Glauber dynamics of a lattice gas on the three-leg tube

Every site of the three-leg tube (each site has 2 leg bonds and 2 rung bonds) has a particle (●) or none (○). A configuration's weight has a factor 1/4 per leg bond with both ends occupied, 3/2 per rung bond with both ends occupied and 2/3 per particle. At rate 1 each site is redrawn given the rest. Bound the generator's least nonzero decay rate Δ, for all large periodic systems whose length is a multiple of 6 cells.

All bounds and ranges are rounded outwards (lower limits down, upper ones up). The percentage width comes from the printed bounds.

Dobrushin's bound. A one-site difference between two coupled copies heals at rate 1. It spreads to a neighbour no faster than its influence, the total variation by which it changes that neighbour's law. So Δ ≥ 1 − Σ influence. Throughout, outside neighbours are treated as independent, even if shared or adjacent, which only adds cases. A site's law, as one neighbour (the partner) changes, with one row for each value of its odds:
other neighbours | odds ●:○ without the partner | P(●) if the partner is ●, ○ | influence
leg bond:
leg ●, rung ●● | 3:8 | 3/35, 3/11 | 72/385
leg ●, rung ●○ | 1:4 | 1/17, 1/5 | 12/85
leg ●, rung ○○ | 1:6 | 1/25, 1/7 | 18/175
leg ○, rung ●● | 3:2 | 3/11, 3/5 | 18/55
leg ○, rung ●○ | 1:1 | 1/5, 1/2 | 3/10
leg ○, rung ○○ | 2:3 | 1/7, 2/5 | 9/35
rung bond:
leg ●●, rung ● | 1:16 | 3/35, 1/17 | 16/595
leg ●●, rung ○ | 1:24 | 1/17, 1/25 | 8/425
leg ●○, rung ● | 1:4 | 3/11, 1/5 | 4/55
leg ●○, rung ○ | 1:6 | 1/5, 1/7 | 2/35
leg ○○, rung ● | 1:1 | 3/5, 1/2 | 1/10
leg ○○, rung ○ | 2:3 | 1/2, 2/5 | 1/10
Here 1 − (2·18/55 + 2·0.1) gives Δ ≥ 8/55.

Pairs. Minus the generator is a sum H of projectors hₓ = 1 − (conditional average over site x), which commute unless adjacent, so H² ≥ H + Σ{h,h′} over bonds. Also {h,h′} ≥ −c(h + h′), with c the two sites' maximal correlation given the rest. The largest distinct values:
bond | their odds without each other | joint weights | c²
leg | 3:2, 3:2 | [[9,24], [24,16]] | 432²/(33·40·33·40) = 324/3025
rung | 1:1, 1:1 | [[3,2], [2,2]] | 2²/(5·4·5·4) = 1/100
So the largest c on each bond equals the largest influence, and this gains nothing on Dobrushin.

The coefficient of h may depend on the other sites, which h leaves alone. An exact check shows {h,h′} + ah + a′h′ ≥ 0 with these a, listed by the site's odds without its partner, for partner ●, ○:
leg bond: 3:8 → 0.35, 0.17; 1:4 → 0.33, 0.13; 1:6 → 0.26, 0.1; 3:2 → 0.42, 0.27; 2:3 → 0.43, 0.22; 1:1 → 0.45, 0.25
rung bond: 1:16 → 0, 0.06; 1:24 → −0.03, 0.09; 2:3 → 0.08, 0.13; 1:4 → 0.05, 0.09; 1:6 → 0.03, 0.09; 1:1 → 0.08, 0.14
Over its bonds, a site's a add up, for example, to 2·0.33 + 0.06 − 0.03 = 0.69 amid leg ●●, rung ●○; 0.17 + 0.42 + 2·0.05 = 0.69 amid leg ●○, rung ●●; 0.13 + 0.45 + 0.09 + 0.03 = 0.7 amid leg ●○, rung ●○; 0.1 + 0.43 + 2·0.09 = 0.71 amid leg ●○, rung ○○; 2·0.27 + 2·0.08 = 0.7 amid leg ○○, rung ●●; 2·0.25 + 0.08 + 0.14 = 0.72 amid leg ○○, rung ●○; 2·0.22 + 2·0.13 = 0.7 amid leg ○○, rung ○○. The largest possible sum is 0.72, so Δ ≥ 0.28.

Clusters. A semidefinite program shares the products in H² among the bonds and the connected sets of k sites, so that each set's Σb{h,h′} + Σah is ≥ 0 for every boundary. Then Δ ≥ 1 − Σa, summed over the sets that contain a site.
k | shapes | boundary cases | Δ ≥ (each a constant) | Δ ≥ (each a depends on the neighbours) | unknowns in the latter | seconds
2 | 2 | 42 | 0.145 | 0.317 | 24 | 0.05
3 | 3 | 259 | 0.226 | 0.343 | 100 | 0.5
4 | 7 | 1645 | 0.274 | 0.364 | 273 | 22
Without the positive products of non-neighbours, k = 4 gives 0.343.

Upper bound. Δ ≤ ⟨H²⟩/⟨H⟩ for any test function. Take Σεₓuₓ, with u = 1, 0 on ●, ○ and ε changing sign across leg bonds only. With dₓ = hₓuₓ, the ratio is 1 + 2Σ_bonds Re(ε*ε′)⟨dd′⟩/Σ_sites |ε|²⟨d²⟩. Each average lies between its extremes over all boundary conditions of a surrounding patch:
patch | ⟨d²⟩ | ⟨dd′⟩ leg | ⟨dd′⟩ rung | Δ ≤
8 sites (0.03 s) | 0.149 to 0.226 | 0.0294 to 0.0533 | −0.0209 to −0.0098 | 0.654
10 sites (0.03 s) | 0.163 to 0.215 | 0.033 to 0.0528 | −0.0198 to −0.0115 | 0.587
14 sites (0.06 s) | 0.168 to 0.194 | 0.0382 to 0.0465 | −0.0159 to −0.0123 | 0.480
20 sites (1 s) | 0.179 to 0.188 | 0.04 to 0.0428 | −0.0149 to −0.0137 | 0.429
Per cell, the last is 1 + (−6·0.04 − 6·0.0137)/(3·0.188). So 0.364 ≤ Δ ≤ 0.429, a width of 15% of the upper bound.